Delsarte–Yudin bounds for 48 quaternionic lines on ℍP² with the long-range repulsion −r

N = 48 lines in quaternionic 3-space act as classical particles. Unit vectors x and y have the distance r = √(1 − |⟨x,y⟩|²). The energy E sums −r over all 1128 pairs, and E₀ is its minimum.

Bounds are rounded outwards (lower ones down, upper ones up). Gaps come from the printed bounds.

With t = |⟨x,y⟩|², a pair has f(t) = −(1 − t)^(1/2). The zonal polynomials of ℍP² are P₁ = (3t − 1)/2, P₂ = (28t² − 21t + 3)/10, P₃ = (30t³ − 36t² + 12t − 1)/5, P₄ = (99t⁴ − 165t³ + 90t² − 18t + 1)/7, … By the addition theorem, each structure factor S_k = 1 + (1/24) Σ_pairs P_k(t) is a sum of squares. For h = Σ c_k P_k,
E = 1152 c₀ − 24 h(1) + Σ_pairs (f − h) + 24 Σ_(k≥1) c_k S_k,
so E₀ ≥ 1152 c₀ − 24 h(1) if h ≤ f and c₁, c₂, … ≥ 0.

Where should h touch f? The uniform moments are ⟨t^j⟩ = 1/3, 1/7, 1/14, 5/126, … If S₁ to S_m vanished, a particle's 47 partners would have Σ t^j = 48⟨t^j⟩ − 1 = 15, 41/7, 17/7, 19/21, … up to j = m. Rule m, the Gauss or Radau quadrature for these sums, puts w partners at each root t of a polynomial. As f's derivatives are nonnegative, its Hermite interpolant there is an h ≤ f. Each has c_k ≥ 0, and proves E₀ ≥ 24 Σ w f. The last column is the rule's own 1 + Σ w P_(m+1)(t), which no real configuration can make negative. All entries are calculated from the unrounded t and w.
m | polynomial | t (w) | f(t) | lower bound | S_(m+1)
1 | 47t − 15 | 0.319 (47) | −0.8251 | −930.76 | −3.0
2 | t(105t − 41) | 0 (8.59), 0.390 (38.41) | −1.000, −0.7807 | −925.835 | −0.85
3 | 308t² − 161t + 13 | 0.100 (15.09), 0.423 (31.91) | −0.9488, −0.7597 | −925.4083 | 1.7
At m = 4, the rule has a root outside (0, 1). Rule 3 has S₅ = 1.3, S₆ = 0.49, S₇ = 1.1, S₈ = 1.1, S₉ = 0.94, and nothing negative up to k = 16, so by duality those degrees add nothing.

For an explicit h of degree 3, round the nodes to 0.1, 0.1, 0.4, 0.4 (doubled where h is tangent). Calculated unrounded and shown to 7 decimals, f's divided differences are
order 0: −0.9486833, −0.9486833, −0.7745967, −0.7745967
order 1: 0.5270463, 0.5802888, 0.6454972
order 2: 0.177475, 0.2173615
order 3: 0.1329553
h = −0.9486833 + 0.5270463(t − 0.1) + 0.177475(t − 0.1)² + 0.1329553(t − 0.1)²(t − 0.4)
= −1.000145 + 0.5035173t + 0.0977018t² + 0.1329553t³
= −0.8088517 + 0.4288475 P₁ + 0.0918743 P₂ + 0.0221592 P₃.
Here f − h = (t − 0.1)²(t − 0.4)² f⁽⁴⁾(ξ)/24 ≥ 0, h(1) = −0.2659707 and E₀ ≥ −925.414.

The best of 829 numerical descents has, numerically, 30 kinds of site, with t from 0.001 to 0.574. Its verified energy gives −925.4083 ≤ E₀ ≤ −925.3627. Random positions average −911.52, so the correlation energy (the amount that the upper bound saves) is 13.84. Relative to the correlation energy, the gap is 39% at degree 1, 3.4% at 2 and 0.33% at 3.

Of the remaining gap of 0.0456, Σ (f − h) supplies 85.1% (all shares are uncertified, and from unrounded values). Here the trial's pairs are assigned to the relaxed optimum's nearest shell in t:
r | partners, relaxed | partners, trial | share of gap
0.760 | 31.9 | 32.38 | 55.5%
0.949 | 15.1 | 14.63 | 29.6%
The S_k supply 14.9%. Forbidding P_k at degree 3 adds the last column to the relative gap. A 0 means zero within the solvers' tolerance.
k | c_k | relaxed S_k | trial S_k | share of gap | loss
1 | 0.429 | 0 | 1.2×10⁻⁷ | under 0.1% | 1000%
2 | 0.0932 | 0 | 0.0011 | 5.3% | 39%
3 | 0.0232 | 0 | 0.0079 | 9.6% | 3.1%

No slack term can exceed the gap, so a ground state has every r ≥ 0.33 (by interval bounds on the last f − h; the trial's least is 0.653) and S₁ ≤ 0.0456/(24c₁) ≤ 0.0045.